Two-mode Rabi model with a cross-Kerr term: bounds on ⟨b†b⟩

A doublet (σz = ±1, σ₊ = σ₋† = |↑⟩⟨↓|) couples to untruncated oscillators a and b. In units of a's quantum,
H = a†a + b†b + σz + 0.1a†a b†b + 0.4(ab + a†b†)(σ₊ + σ₋).
Enclose ⟨b†b⟩ in the lowest of the states that H connects to |0,1,↑⟩ (no quanta in a, one in b).

Bounds are rounded outwards (lower ones down, upper ones up), and pivots are rounded down. Widths come from the printed numbers.

abσ₋ annihilates |0,1,↑⟩, and a†b†σ₋ and a†b†σ₊ alternately generate |0,1,↑⟩, |1,2,↓⟩, |2,3,↑⟩, |3,4,↓⟩, |4,5,↑⟩, …. In this chain d(n) = ⟨n|H|n⟩ and β(n) = ⟨n−1|H|n⟩², counting sites from 0.
|2j,2j+1,↑⟩: d(2j) = 2j + (2j+1) + 1 + 0.1(2j)(2j+1) = 0.4j² + 4.2j + 2, β(2j) = 0.16(2j+1)(2j).
|2j+1,2j+2,↓⟩: d(2j+1) = (2j+1) + (2j+2) − 1 + 0.1(2j+1)(2j+2) = 0.4j² + 4.6j + 2.2, β(2j+1) = 0.16(2j+2)(2j+1).
Thus d = 2, 2.2, 6.6, 7.2, 12, 13, 18.2, 19.6, … and β = 0, 0.32, 0.96, 1.92, 3.2, 4.8, 6.72, 8.96, ….

The lowest state is a trial state for H + εb†b, whose lowest level therefore obeys E(ε) ≤ E(0) + ε⟨b†b⟩. So E(0) is needed from above, and E(±ε) from below. The state ψ = (100, −100, 20, −5, 1) has Σψ² = 20426 and Σdψ² = 20000 + 22000 + 2640 + 180 + 12 = 44832, and the links subtract 2(10000√0.32 + 2000√0.96 + 100√1.92 + 5√3.2) ≥ 15527.9, so ⟨H⟩ ≤ (44832 − 15527.9)/20426 ≤ 1.4347. Its own value of b†b, (10000 + 20000 + 1200 + 100 + 5)/20426 ≈ 1.53, is no bound.

For ε = 0.05, d(2j) = 0.4j² + 4.3j + 2.05 and d(2j+1) = 0.4j² + 4.7j + 2.3. For any weight q > 0, a link can lower the energy by at most qψ(n)² + (β/q)ψ(n−1)², by a completed square. So H ≥ diag R, with R(n) = d(n) − q(n) − β(n+1)/q(n+1) and q(0) = 0. The weights q(2j) = 1.25(2j+1) and q(2j+1) = 1.25(2j+2) give, for n ≥ 1,
R(2j) = 0.4j² + 4.3j + 2.05 − 1.25(2j+1) − 0.128(2j+1) = 0.4j² + 1.544j + 0.672,
R(2j+1) = 0.4j² + 4.7j + 2.3 − 1.25(2j+2) − 0.128(2j+2) = 0.4j² + 1.944j − 0.456.
Beyond site 4, R(n) ≥ R(5) = 5.032 ≥ x = 1.5105, so there the pivots of H − x, eliminated inwards by p(n) = d(n) − x − β(n+1)/p(n+1), are at least q(n). From q(5) = 7.5, rounding down:
p(4): 10.7395 − 4.8/7.5 → 10.0995
p(3): 5.8895 − 3.2/10.0995 → 5.5726
p(2): 5.2395 − 1.92/5.5726 → 4.8949
p(1): 0.7895 − 0.96/4.8949 → 0.5933
p(0): 0.5395 − 0.32/0.5933 → 0.0001
All are positive, so E(0.05) ≥ 1.5105.

For ε = −0.05, d(2j) = 0.4j² + 4.1j + 1.95 and d(2j+1) = 0.4j² + 4.5j + 2.1. The same q gives R(2j) = 0.4j² + 1.344j + 0.572 and R(2j+1) = 0.4j² + 1.744j − 0.656. Beyond site 4, R(n) ≥ R(5) = 4.432 ≥ x = 1.3571, and from q(5) = 7.5:
p(4): 10.3929 − 4.8/7.5 → 9.7529
p(3): 5.6429 − 3.2/9.7529 → 5.3147
p(2): 5.0929 − 1.92/5.3147 → 4.7316
p(1): 0.7429 − 0.96/4.7316 → 0.54
p(0): 0.5929 − 0.32/0.54 → 0.0003
So E(−0.05) ≥ 1.3571.

Hence ⟨b†b⟩ ≥ (1.5105 − 1.4347)/0.05 = 1.516 and ⟨b†b⟩ ≤ (1.4347 − 1.3571)/0.05 = 1.552. With more digits in the energies, and ⟨b†b⟩ ≈ 1.53 as the scale:
last site kept | ε | lower | upper | width/⟨b†b⟩
2 | ±0.1 | 1.43 | 1.63 | 0.13
2 | ±0.01 | 0.79 | 2.27 | 0.97
2 | ±0.001 | −5.8 | 8.9 | 9.6
4 | ±0.1 | 1.507 | 1.560 | 0.035
4 | ±0.01 | 1.528 | 1.539 | 0.0072
4 | ±0.001 | 1.507 | 1.560 | 0.035
8 | ±0.1 | 1.507 | 1.560 | 0.035
8 | ±0.01 | 1.5309 | 1.5362 | 0.0035
8 | ±0.001 | 1.53332 | 1.53385 | 3.5e-4

The curvature −E″(0) ≈ 0.52 adds about 0.52|ε| to the width at small ε, while errors in the energies are divided by |ε|. From the row with last site 8 and ε = ±0.001, 1.53332 ≤ ⟨b†b⟩ ≤ 1.53385.